Two bosons in a harmonic trap with a barrier, in one dimension

Two bosons (ħ = m = 1) move in the continuum on the whole line, in the potential v(x) = 0.25x² + exp(−(x − 1)²/0.25). They have the softened dipolar repulsion w(r) = 2/(r² + 1)^(3/2). E is the lowest level, and E′ the second level.

Bounds, including those on orbital energies and Onsager's cost, are rounded outwards (lower ones down, upper ones up). Tabulated gaps come from the printed numbers.

Cutting the line at ±6 with Neumann conditions can only lower E, and v ≥ 9.000 outside. With one or two particles out there, their repulsion dropped and the rest bounded as below, the energy is at least 0.500 + 9.000 = 9.500 or 2 × 9.000 = 18.000. So a lower bound for |x| < 6 holds on the whole line, up to 9.500.

Inside the cuts, orbitals 1 to 4 have energies of at least 0.500, 1.318, 1.842, 2.583. Dropping w gives E ≥ 2 × 0.500 = 1.000.

Onsager: w is positive definite, so the two particles with countercharges 0.7 and 0.7 at −1 and 0.5 have energy ≥ 0, self-terms included. In place of their repulsion, v gains 0.7w(|x + 1|) + 0.7w(|x − 0.5|), at a cost of ½(2 + 0.7² + 0.7²)w(0) + 0.49w(1.5) ≤ 3.148. The new levels inside the cuts give E ≥ 2 × 1.829 − 3.148 = 0.510, worse than dropping w.

A preliminary trial state gives E ≤ 1.86. Bazley's inequality w ≥ P[P(w + c)⁻¹P]⁻¹P − c holds for any projection P and shift c > 0. If P keeps the orbital products with energy under the cutoff 1.86 + c, all others stay at or above 1.86, and a finite matrix gives the bound. For the orbitals (1,1) alone, ⟨w⟩ ≈ 1.082 would become 1/0.6506 − 0.7 ≈ 0.837 at c = 0.7. The cutoff 2.56 keeps (1,1), (1,2) and (1,3), where 1/(w + 0.7) ≈ [[0.651, −0.028, −0.153], [−0.028, 0.749, 0.142], [−0.153, 0.142, 0.948]]. From unrounded entries and orbital energies, H becomes [[1.899, 0.010, 0.257], [0.010, 2.493, −0.204], [0.257, −0.204, 2.771]], which gives 1.822. The best trial state's main configurations in the first eight orbitals have these uncertified weights.
orbitals | energy | in that matrix's lowest state | in the best trial state
(1,1) | 2 × 0.500 = 1.000 | 0.9114 | 0.8276
(1,3) | 0.500 + 1.842 = 2.342 | 0.0787 | 0.0970
(2,2) | 2 × 1.318 = 2.636 | left out | 0.0487
(1,2) | 0.500 + 1.318 = 1.818 | 0.0099 | 0.0153
(1,4) | 0.500 + 2.583 = 3.083 | left out | 0.0035
(2,4) | 1.318 + 2.583 = 3.901 | left out | 0.0023
(2,3) | 1.318 + 1.842 = 3.160 | left out | 0.0019
all others | – | under 0.0005 | 0.0037

Rayleigh–Ritz with walls at ±6 gives upper bounds, and gaps are relative to w's effect, 0.858.
c | cutoff | Neumann states | lower | upper | gap | time
0.7 | 2.56 | 3 | 1.82 | 1.97 | 17% | 30 ms
2 | 3.86 | 8 | 1.853 | 1.872 | 2.2% | 30 ms
5 | 6.86 | 25 | 1.8580 | 1.8595 | 0.17% | 30 ms
10 | 11.86 | 72 | 1.85846 | 1.85861 | 0.017% | 30 ms
30 | 31.86 | 317 | 1.8584908 | 1.8584931 | 0.00027% | 0.11 s
At the fixed cutoff 11.86, c = 0.5 gives 1.857185, c = 5 gives 1.858332, c = 10 gives 1.858462 and c = 11 gives only the omitted states' 11.86 − 11 = 0.86. Altogether 1.8584908 ≤ E ≤ 1.8584931. Even without w, the enclosures of the orbital energies would leave a gap of 1.3×10⁻⁶.

The same method encloses the other states.
state | bound without w (inside the cuts) | main orbitals and weight | lower | upper | minus E
second level | 1.818 | (1,2), 71% | 2.4266627 | 2.4266650 | [0.5681696, 0.5681742]
third level | 2.342 | (1,3), 54% | 2.9352769 | 2.9352809 | [1.0767838, 1.0767901]

Other repulsions give:
w | E | E′ − E
0.2/(r² + 1)^(3/2) | [1.10741, 1.10742] | [0.79832, 0.79834]
0.5/(r² + 1)^(3/2) | [1.25947, 1.25948] | [0.76316, 0.76319]
1/(r² + 1)^(3/2) | [1.49076, 1.49077] | [0.69457, 0.69459]
3/(r² + 1)^(3/2) | [2.10283, 2.10284] | [0.51237, 0.51240]